Handy–Bessis bounds for a superconducting island with Josephson energy −15 cos φ − 0.8 cos 2φ − 6 cos 3φ

A superconducting island has H = 4n² + V in units of its charging energy e²/2C, with V = −15 cos φ − 0.8 cos 2φ − 6 cos 3φ. The phase φ has period 2π, and n = −i d/dφ counts Cooper pairs, with no cut-off. V has a local minimum of −21.8 at φ = 0; local minima of 0.317 at φ ≈ ±1.80; local maxima of 1.15 at φ ≈ ±1.39; a local maximum of 20.2 at φ = π. Bound the lowest level, E₀.

Bounds, including derived ones, are rounded outwards (lower ones down, upper ones up). Widths come from the printed numbers.

The lowest state has no node, so cₜ = ∫ψ cos tφ dφ are the moments of a positive measure. For a test function h, (H − E)h = R with
  R = −4h″ + (−15 cos φ − 0.8 cos 2φ − 6 cos 3φ − E)h.
At E = E₀, ∫Rψ dφ = 0. Taking h = cos tφ gives
  −3cₜ₊₃ − 0.4cₜ₊₂ − 7.5cₜ₊₁ + [4t² − E]cₜ − 7.5cₜ₋₁ − 0.4cₜ₋₂ − 3cₜ₋₃ = 0
With c₀ = 1, in terms of E, c₁ and c₂,
  c₃ = (−5E − 75c₁ − 4c₂)/30
  c₄ = (−1125 + 10E + 690c₁ − 150Ec₁ − 1567c₂)/450
  c₅ = (2700 + 5585E + 34365c₁ + 600Ec₁ + 82768c₂ − 4500Ec₂)/13500
  c₆ = (1057725 − 427420E + 11250E² − 6946980c₁ + 336300Ec₁ + 767089c₂ + 18000Ec₂)/202500
  c₇ = (−331268400 + 5900305E − 90000E² + 219741045c₁ − 48325200Ec₁ + 675000E²c₁ − 546263356c₂ + 12042000Ec₂)/6075000

Their Toeplitz matrix must be positive. Where that fails, some h has R > 0, which the integral above forbids at E₀. At E = −15,
  h = 8 + 3 cos 2φ + cos 3φ
  h″ = −12 cos 2φ − 9 cos 3φ
  R = 115.8 − 151.9 cos φ + 79.1 cos 2φ − 19.5 cos 3φ − 8.7 cos 4φ − 9.4 cos 5φ − 3 cos 6φ
R is positive, with minimum 2.4 at φ = 0. As h > 0 too, the local energy E + R/h exceeds E, and E₀ > −15 (Barta).
At E = −11.83,
  h = 400.4 + 557 cos φ + 253 cos 2φ + 100 cos 3φ + 34 cos 4φ + 10 cos 5φ + 2 cos 6φ + cos 7φ
  h″ = −557 cos φ − 1012 cos 2φ − 900 cos 3φ − 544 cos 4φ − 250 cos 5φ − 72 cos 6φ − 49 cos 7φ
  R = 158.032 − 209.99 cos φ + 78.57 cos 2φ − 4.7 cos 3φ − 22.78 cos 4φ + 48.9 cos 5φ − 84.44 cos 6φ + 86.83 cos 7φ − 38.3 cos 8φ − 6.4 cos 9φ − 3 cos 10φ
R is positive, with minimum 2.7 at φ = 0. Also h > 0, so E₀ > −11.83.
At E = −7,
  h = −1 − 6 cos φ − 2 cos 2φ − cos 3φ
  h″ = 6 cos φ + 8 cos 2φ + 9 cos 3φ
  R = 41.8 − 27.2 cos φ + 25.3 cos 2φ − 19.6 cos 3φ + 26.3 cos 4φ + 6.4 cos 5φ + 3 cos 6φ
R is positive, with minimum 2.8 at φ ≈ ±0.681. Here h changes sign at φ ≈ ±1.33. Kept only where h < 0, so that hR < 0, the test function is a trial state of energy below E, so E₀ < −7.
At E = −11.76,
  h = −382.4 − 574 cos φ − 250 cos 2φ − 100 cos 3φ − 34 cos 4φ − 10 cos 5φ − 2 cos 6φ − cos 7φ
  h″ = 574 cos φ + 1000 cos 2φ + 900 cos 3φ + 544 cos 4φ + 250 cos 5φ + 72 cos 6φ + 49 cos 7φ
  R = 207.976 − 313.64 cos φ + 186.52 cos 2φ − 112 cos 3φ + 74.96 cos 4φ − 57.2 cos 5φ + 84.58 cos 6φ − 86.76 cos 7φ + 38.3 cos 8φ + 6.4 cos 9φ + 3 cos 10φ
R is positive, with minimum 2.0 at φ ≈ ±0.348. Here h changes sign at φ ≈ ±2.63, so E₀ < −11.76.
The table has the best bounds found as more moments are used, each with an exactly checked h. Diagonalization guides the search for E. The interval's width is relative to the first excitation energy, E₁ − E₀ ≈ 14.1.

moments up to | largest parity block | E₀ | width | seconds
harmonic 4 | 3 | [−20.0, 1.8] | 1.5 | 0.04
harmonic 6 | 4 | [−14.0, −8.0] | 0.43 | 0.04
harmonic 8 | 5 | [−12.13, −11.46] | 0.048 | 0.06
harmonic 10 | 6 | [−11.821, −11.769] | 0.0037 | 0.06
harmonic 12 | 7 | [−11.7966, −11.7937] | 2.1×10⁻⁴ | 0.06
harmonic 14 | 8 | [−11.79522, −11.79510] | 8.5×10⁻⁶ | 0.08
harmonic 16 | 9 | [−11.7951621, −11.7951585] | 2.6×10⁻⁷ | 0.09
harmonic 20 | 11 | [−11.7951603, −11.7951602] | 7.1×10⁻⁹ | 0.1

E₀ is concave in the coefficient of cos 2φ in V, with slope ⟨cos 2φ⟩. The same method gives E₀ ≥ −11.976976 at −1.1 and E₀ ≥ −11.614892 at −0.5. The chords to E₀ ≤ −11.7951602 at −0.8 put ⟨cos 2φ⟩ in [0.6008, 0.6061], and diagonalization gives 0.6035.

Let E* be the lowest level for V = −7.5 cos φ − 0.8 cos 2φ − 6 cos 3φ. With test functions h,
  R = −4h″ + (−7.5 cos φ − 0.8 cos 2φ − 6 cos 3φ − E)h
  −3cₜ₊₃ − 0.4cₜ₊₂ − 3.75cₜ₊₁ + [4t² − E]cₜ − 3.75cₜ₋₁ − 0.4cₜ₋₂ − 3cₜ₋₃ = 0
  c₃ = (−10E − 75c₁ − 8c₂)/60
  c₄ = (−1125 + 20E + 1230c₁ − 300Ec₁ − 2009c₂)/900
  c₅ = (1800 + 11090E − 46965c₁ + 2400Ec₁ + 313072c₂ − 18000Ec₂)/54000
At E = −5.9,
  h = 55 + 50 cos φ + 20 cos 2φ + 10 cos 3φ + 3 cos 4φ + cos 5φ
  h″ = −50 cos φ − 80 cos 2φ − 90 cos 3φ − 48 cos 4φ − 25 cos 5φ
  R = 99 − 85.5 cos φ + 14.8 cos 2φ − 17.65 cos 3φ + 10.45 cos 4φ + 30.65 cos 5φ − 34.95 cos 6φ − 9.4 cos 7φ − 3 cos 8φ
R is positive, with minimum 4.4 at φ = 0. Also h > 0, so E* > −5.9.
At E = −4.8,
  h = −38 − 60 cos φ − 20 cos 2φ − 10 cos 3φ − 3 cos 4φ − cos 5φ
  h″ = 60 cos φ + 80 cos 2φ + 90 cos 3φ + 48 cos 4φ + 25 cos 5φ
  R = 80.6 − 71 cos φ + 61.1 cos 2φ − 69.35 cos 3φ + 22.85 cos 4φ − 29.55 cos 5φ + 34.95 cos 6φ + 9.4 cos 7φ + 3 cos 8φ
R is positive, with minimum 6.6 at φ ≈ ±0.389. Here h changes sign at φ ≈ ±2.37, so E* < −4.8.
Moments up to harmonic 20 put E* in [−5.3610613, −5.3610612], and E* − E₀ in [6.4340989, 6.4340991].